Borromean windows of AAABB and its parts, in barrier-ringed wells

Particles move in the three-dimensional continuum at zero total momentum, with H = Σkᵢpᵢ² + gΣxᵢⱼ v(rᵢⱼ), p = −i∇ and v(r) = −exp(−r²) + 0.1 exp(−(r/2)²). Here k = ħ²/2m is 1 for A and 1/2 for B, and x is 0 for AA, 1 for AB and 0 for BB. Like particles are bosons. For AAB, ABB, AAAB, AABB and AAABB, numbered as written, bound the critical g above which H has negative spectrum. Which can be bound while none of their parts is?

Bounds are rounded outwards (lower ones down, upper ones up), which can only narrow a proved window. The table's ratios come from the printed bounds, and are also rounded outwards.

Counting nodes at zero energy shows that p² + gv first binds at g₀ ∈ [3.879, 3.8791]. So a pair binds at g₀(kᵢ + kⱼ)/x, which is in [5.818, 5.819] for AB.
If the kinetic energy T is at least Σaᵢⱼpᵢⱼ², with each pᵢⱼ conjugate to rᵢⱼ, then H ≥ 0 for g ≤ g₀ min(a/x). The naive shares (kᵢ + kⱼ)/(number of bodies − 1) drop each pair's overall motion, and Hall and Post's (kᵢ + kⱼ)(mᵢ + mⱼ)/Σm do not. Better still, take a simplex with squared edges Dᵢⱼ, put (Dⱼₗ − Dᵢₗ)/2Dᵢⱼ of each spectator's pₗ into pᵢⱼ, match T whenever pᵢ = −pⱼ and the rest vanish, and tune D until a is nearly proportional to x. Shares and their equations are exact rationals, used unrounded, and decimals of a/x are rounded down. In the other direction, a trial state has negative energy above g = ⟨T⟩/⟨−Σxv⟩.

AAB. For AB, the naive a/x = 3/4 gives 2.909, and Hall and Post's 9/8 gives 4.363. Edges D₁₂ = 43 and D₁₃ = 26 give p₁₂ = (p₁ − p₂)/2 and p₁₃ = (p₁ − p₃)/2 − (17/52)p₂. Matching needs
a₁₂ + 1.3676 a₁₃ ≈ 2
(1/4) a₁₂ + 1.0300 a₁₃ ≈ 1.5
so T ≈ 0.01236 p₁₂² + 1.453 (p₁₃² + p₂₃²). Now a/x ≥ 1.453, and nothing binds up to 5.636. A Gaussian with ⟨r²⟩ ≈ (3.30, 1.99) has ⟨T⟩ ≤ 3.295 and ⟨Σxv⟩ ≤ −0.4333, so its energy is negative from g = 7.605.

ABB. For AB, the naive a/x = 3/4 gives 2.909, and Hall and Post's 9/10 gives 3.491. Edges D₁₂ = 17 and D₂₃ = 21 give p₁₂ = (p₁ − p₂)/2 + (2/17)p₃ and p₂₃ = (p₂ − p₃)/2. Matching needs
1.1462 a₁₂ + (1/4) a₂₃ ≈ 1.5
0.7630 a₁₂ + a₂₃ ≈ 1
so T ≈ 1.308 (p₁₂² + p₁₃²) + 0.001811 p₂₃². Now a/x ≥ 1.308, and nothing binds up to 5.073. A Gaussian with ⟨r²⟩ ≈ (1.99, 2.46) has ⟨T⟩ ≤ 2.960 and ⟨Σxv⟩ ≤ −0.4333, so its energy is negative from g = 6.832.

AAAB. For AB, the naive a/x = 1/2 gives 1.939, and Hall and Post's 9/10 gives 3.491. Edges D₁₂ = 67 and D₁₄ = 40 give p₁₂ = (p₁ − p₂)/2 and p₁₄ = (p₁ − p₄)/2 − (27/80)(p₂ + p₃). Matching needs
(3/2) a₁₂ + 1.4028 a₁₄ ≈ 2
(1/2) a₁₂ + 1.0528 a₁₄ ≈ 1.5
so T ≈ 0.001602 (p₁₂² + p₁₃² + p₂₃²) + 1.424 (p₁₄² + p₂₄² + p₃₄²). Now a/x ≥ 1.423, and nothing binds up to 5.519. A Gaussian with ⟨r²⟩ ≈ (3.33, 1.99) has ⟨T⟩ ≤ 4.833 and ⟨Σxv⟩ ≤ −0.6500, so its energy is negative from g = 7.436.

AABB. For AB, the naive a/x = 1/2 gives 1.939, and Hall and Post's 3/4 gives 2.909. Edges D₁₂ = 71, D₁₃ = 52 and D₃₄ = 50 give p₁₂ = (p₁ − p₂)/2, p₁₃ = (p₁ − p₃)/2 − (19/104)p₂ − (1/52)p₄ and p₃₄ = (p₃ − p₄)/2. Matching needs
a₁₂ + 1.8643 a₁₃ ≈ 2
(1/4) a₁₂ + 1.3970 a₁₃ + (1/4) a₃₄ ≈ 1.5
0.9246 a₁₃ + a₃₄ ≈ 1
so T ≈ 0.001982 p₁₂² + 1.072 (p₁₃² + p₁₄² + p₂₃² + p₂₄²) + 0.009116 p₃₄². Now a/x ≥ 1.071, and nothing binds up to 4.154. A Gaussian with ⟨r²⟩ ≈ (2.72, 1.99, 1.92) has ⟨T⟩ ≤ 4.860 and ⟨Σxv⟩ ≤ −0.8667, so its energy is negative from g = 5.608.

AAABB. For AB, the naive a/x = 3/8 gives 1.454, and Hall and Post's 9/14 gives 2.493. Edges D₁₂ = 83, D₁₄ = 58 and D₄₅ = 48 give p₁₂ = (p₁ − p₂)/2, p₁₄ = (p₁ − p₄)/2 − (25/116)(p₂ + p₃) − (5/58)p₅ and p₄₅ = (p₄ − p₅)/2. Matching needs
(3/2) a₁₂ + 2.0479 a₁₄ ≈ 2
(1/2) a₁₂ + 1.5389 a₁₄ + (1/4) a₄₅ ≈ 1.5
1.0273 a₁₄ + a₄₅ ≈ 1
so T ≈ 0.004876 (p₁₂² + p₁₃² + p₂₃²) + 0.9731 (p₁₄² + p₁₅² + p₂₄² + p₂₅² + p₃₄² + p₃₅²) + 0.0003306 p₄₅². Now a/x ≥ 0.9730, and nothing binds up to 3.774. A Gaussian with ⟨r²⟩ ≈ (2.85, 1.99, 1.65) has ⟨T⟩ ≤ 6.613 and ⟨Σxv⟩ ≤ −1.300, so its energy is negative from g = 5.087.

Sums of correlated Gaussians (their number and time in brackets) give upper bounds. A cluster also has negative spectrum once any part of it does, which gives the better upper bound 5.819 for AAB (from AB). The last column is the critical g relative to the g at which one of the cluster's pairs first binds, so it is at most 1.
cluster | critical g ≥ | ≤, small basis | ≤, large basis | ratio
AAB | 5.636 | 5.832 (8, 0.1 s) | 5.820 (32, 1.3 s) | [0.968, 1.000]
ABB | 5.073 | 5.603 (8, 0.1 s) | 5.585 (32, 1.1 s) | [0.871, 0.960]
AAAB | 5.519 | 5.896 (6, 0.3 s) | 5.802 (28, 3.0 s) | [0.948, 0.998]
AABB | 4.154 | 4.902 (10, 0.3 s) | 4.897 (48, 9.4 s) | [0.713, 0.842]
AAABB | 3.774 | 4.520 (6, 0.9 s) | 4.511 (28, 19 s) | [0.648, 0.776]
For AAB no window below the pair's 5.818 is proved. ABB is bound with no bound part for 5.585 < g ≤ 5.818. AAAB has negative spectrum before any pair does, but AAB is only excluded up to 5.636, so which of them binds first is undecided. AABB is bound with no bound part for 4.897 < g ≤ 5.073. AAABB has negative spectrum before any pair does, but AABB is only excluded up to 4.154, so which of them binds first is undecided.